Is the CCSD density matrix that of any state? Phosphorane (PH₅) with P–H1 at 2.9 Å, (10e, 9o)

The model geometry is D3h, with these bond lengths in Å: P–H1, P–H2, P–H4 1.43; P–H3, P–H5 1.49. From there P–H1 is set to 2.9 Å, the pieces moving rigidly. H is the Coulomb Hamiltonian of 10 electrons in the 9 natural orbitals of a ¹A₁ CASSCF/cc-pVDZ solution, with 5 inner orbitals (3 a₁, 1 b₁, 1 b₂) kept full. This finite model is defined by its integrals in double precision, and its lower bounds say nothing about the continuum.

Orbitals (C2v labels; main atomic weights):
1 (a₁): σ(P–H); P 3s 61%, H3/H5 1s 24%
2 (b₂): σ(P–H3, P–H5); P 3p 54%, H3/H5 1s 45%
3 (b₁): σ(P–H2, P–H4); H2/H4 1s 51%, P 3p 47%
4 (a₁): σ(P–H2, P–H4); P 3p 45%, H2/H4 1s 39%
5 (a₁): mixed; H1 1s 54%, H3/H5 1s 23%
6 (a₁): σ*(P–H1); H1 1s 45%, H3/H5 1s 24%
7 (a₁): σ*(P–H2, P–H4); H2/H4 1s 45%, P 3s 25%
8 (b₂): σ*(P–H3, P–H5); H3/H5 1s 54%, P 3p 45%
9 (b₁): σ*(P–H2, P–H4); P 3p 50%, H2/H4 1s 49%

The determinant Φ with occupations |222220000⟩ lies at −343.3576 hartree. E is H's lowest singlet eigenvalue, in millihartree (mEh) from there, and −E will be called the correlation energy. Which positivity conditions do the CCSD moments break, and does that take the CCSD energy below E?

Energy bounds are rounded outwards (lower ones down, upper ones up), and the Hartree–Fock, MP2, CCSD and CCSD(T) energies towards E. The bounds' gaps, and the percentages that follow, come from the printed numbers.

⟨H⟩ is linear in the one- and two-electron density matrices (the moments), so its minimum under conditions that every state obeys is a lower bound, here certified in interval arithmetic. The minimizing moments are called the optimum. With annihilators a, occupations n = a†a and their total N, ⟨B†B⟩ ≥ 0 for any linear combination B of monomials aa (D), a†a† (Q) or a†a (G). For aaa (T1) or a†aa (T2), the three-electron terms cancel in ⟨B†B + BB†⟩ ≥ 0. The moments are spin-invariant, and obey the sum rules ⟨X(N − 10)⟩ = ⟨XS_z⟩ = 0 for X = 1 or a†a.

Full CI (1,436 ¹A₁ functions) gives a state Ψ with the leading weights |222220000⟩ 0.703, |222202000⟩ 0.251, |212211010⟩ 0.0069, |221120101⟩ 0.0059, |220220002⟩ 0.0025, |222020200⟩ 0.0023. Ψ proves E ≤ −149.407 and is numerically exact, so a lower bound's gap to that is its own slack. MP2, CCSD (iterated from the CISD amplitudes) and CCSD(T) are floating-point values for the same H, on the restricted Hartree–Fock solution that Φ relaxes to. Its HOMO–LUMO gap is 0.27 hartree. In mEh from Φ, it lies at −3.621, MP2 at −84.954, CCSD at −145.977 and CCSD(T) at −149.167.

The CCSD moments are symmetrized matrix elements between its left (Λ) and right states. They obey the sum rules and give its energy, but since the two states differ, squares need not be positive. Like the optima, they are uncertified. In this selection, n with no arrow counts both spins, and S is an orbital's spin.
rounded mean of | Ψ | CCSD | DQG+T1+T2 | DQG
n₁ | 1.990 | 1.991 | 1.990 | 1.980
n₂ | 1.978 | 1.979 | 1.977 | 1.968
n₃ | 1.976 | 1.977 | 1.975 | 1.968
n₄ | 1.974 | 1.976 | 1.973 | 1.960
n₅ | 1.470 | 1.491 | 1.470 | 1.479
n₆ | 0.536 | 0.513 | 0.536 | 0.545
n₇ | 0.030 | 0.028 | 0.030 | 0.034
n₈ | 0.025 | 0.022 | 0.025 | 0.031
n₉ | 0.023 | 0.022 | 0.024 | 0.034
a†₆↑a†₆↓a₅↓a₅↑ | −0.431 | −0.427 | −0.431 | −0.423
a†₉↑a†₉↓a₃↓a₃↑ | −0.059 | −0.059 | −0.059 | −0.065
a†₇↑a†₇↓a₄↓a₄↑ | −0.056 | −0.056 | −0.056 | −0.069
S₇·S₉ | −0.007 | −0.007 | −0.007 | −0.005
S₃·S₄ | −0.007 | −0.006 | −0.007 | −0.006

An eigenvalue is the least value of a condition's mean square over B with coefficients of norm 1. For the CCSD moments:
condition | eigenvalue | its operator B
D | −0.00025 | 0.89 a₈↓a₈↑ − 0.30 a₇↓a₆↑ + 0.30 a₇↑a₆↓ − 0.15 a₆↓a₆↑ + …
Q | −0.00034 | 0.48 a†₂↑a†₂↓ + 0.48 a†₄↑a†₅↓ − 0.48 a†₄↓a†₅↑ + 0.40 a†₄↑a†₄↓ + 0.25 a†₃↑a†₃↓ + …
G | −0.00054 | 0.34 a†₂↑a₈↑ + 0.34 a†₂↓a₈↓ + 0.34 a†₄↑a₆↑ + 0.34 a†₄↓a₆↓ − 0.32 a†₃↑a₉↑ + …
T1 | −0.00001 | 0.45 a₆↓a₆↑a₅↑ + 0.37 a₇↑a₆↓a₄↑ − 0.35 a₉↑a₆↓a₃↑ − 0.34 a₇↓a₆↑a₄↑ + 0.30 a₉↓a₆↑a₃↑ + …
T2 | −0.0031 | 0.54 a†₅↓a₆↓a₆↑ − 0.44 n₆↓a₅↑ − 0.43 n₆↑a₅↑ + 0.37 n₅↓a₅↑ − 0.16 n₈↑a₅↑ + …

CCSD violates D, for example on orbitals 1 [σ(P–H)], 4 [σ(P–H2, P–H4)], 5 [mixed], 6 [σ*(P–H1)] and 7 [σ*(P–H2, P–H4)]. Take B₁ = a₅↑a₁↑, B₂ = a₅↑a₄↑ and B₃ = a₇↑a₆↑.
rounded mean of | Ψ | CCSD
B₁†B₁ = n₁↑n₅↑ | 0.730971 | 0.741471
B₂†B₂ = n₄↑n₅↑ | 0.724841 | 0.733616
B₃†B₃ = n₆↑n₇↑ | 0.003773 | 0.000109
B₁†B₂ = n₅↑a†₁↑a₄↑ | −0.000311 | 0.000454
B₁†B₃ = a†₁↑a†₅↑a₇↑a₆↑ | 0.006483 | 0.006260
B₂†B₃ = a†₄↑a†₅↑a₇↑a₆↑ | 0.006546 | 0.007427
For B = B₁ + B₂ − 88B₃, the last column gives ⟨B†B⟩ = 0.741471 + 0.733616 + 7744×0.000109 + 2×0.000454 − 176×0.006260 − 176×0.007427 = −0.088821, against 28.380198 in Ψ.

CCSD violates Q, for example on orbitals 2 [σ(P–H3, P–H5)], 5 [mixed], 6 [σ*(P–H1)] and 8 [σ*(P–H3, P–H5)]. Take B₁ = a†₆↑a†₈↑ and B₂ = a†₂↑a†₅↑.
rounded mean of | Ψ | CCSD
B₁†B₁ = (1−n₆↑)(1−n₈↑) = 1 − n₆↑ − n₈↑ + n₆↑n₈↑ | 0.722735 | 0.733160
B₂†B₂ = (1−n₂↑)(1−n₅↑) = 1 − n₂↑ − n₅↑ + n₂↑n₅↑ | 0.002304 | 0.000664
B₁†B₂ = a₈↑a₆↑a†₂↑a†₅↑ = a†₂↑a†₅↑a₈↑a₆↑ | −0.022335 | −0.022461
In the last column the cross term's size exceeds the Cauchy–Schwarz limit √(0.733160×0.000664) = 0.022064. For B = B₁ + 30B₂, ⟨B†B⟩ = 0.733160 + 900×0.000664 − 60×0.022461 = −0.016900, against 1.456235 in Ψ.

The lower bounds L are:
conditions | L | gap over −E | seconds
DQ | −337.860 | 126% | 0.1
DQG | −171.992 | 15% | 0.2
DQG+T1 | −157.454 | 5.4% | 0.4
DQG+T1+T2 | −149.824 | 0.28% | 3.5
Each comes with an identity ⟨H⟩ − L = a sum of squares, which holds for any moments that obey the sum rules. Split by condition, the certificates found give, in mEh:
certificate | moments | D | Q | G | T1 | T2 | rounding | ⟨H⟩ − L
DQ | Ψ | 61.465 | 126.986 | – | – | – | 0.002 | 188.453
DQ | CCSD | 62.323 | 129.560 | – | – | – | 0.000 | 191.883
DQG | Ψ | 2.155 | 4.774 | 15.655 | – | – | 0.001 | 22.585
DQG | CCSD | 2.574 | 5.614 | 17.826 | – | – | 0.001 | 26.015
DQG+T1 | Ψ | 0.125 | 0.804 | 1.660 | 5.456 | – | 0.002 | 8.047
DQG+T1 | CCSD | 0.178 | 1.661 | 3.109 | 6.529 | – | 0.000 | 11.477
DQG+T1+T2 | Ψ | 0.012 | 0.030 | 0.020 | 0.008 | 0.346 | 0.001 | 0.417
DQG+T1+T2 | CCSD | 0.022 | 0.220 | 0.185 | 0.057 | 3.364 | −0.001 | 3.847

CCSD is at least 3.430 mEh above E (about 2.3% of −E), although no state has its moments. CCSD(T) is at least 0.240 mEh above E (about 0.16% of −E). MP2 is at least 64.453 mEh above E (about 43% of −E).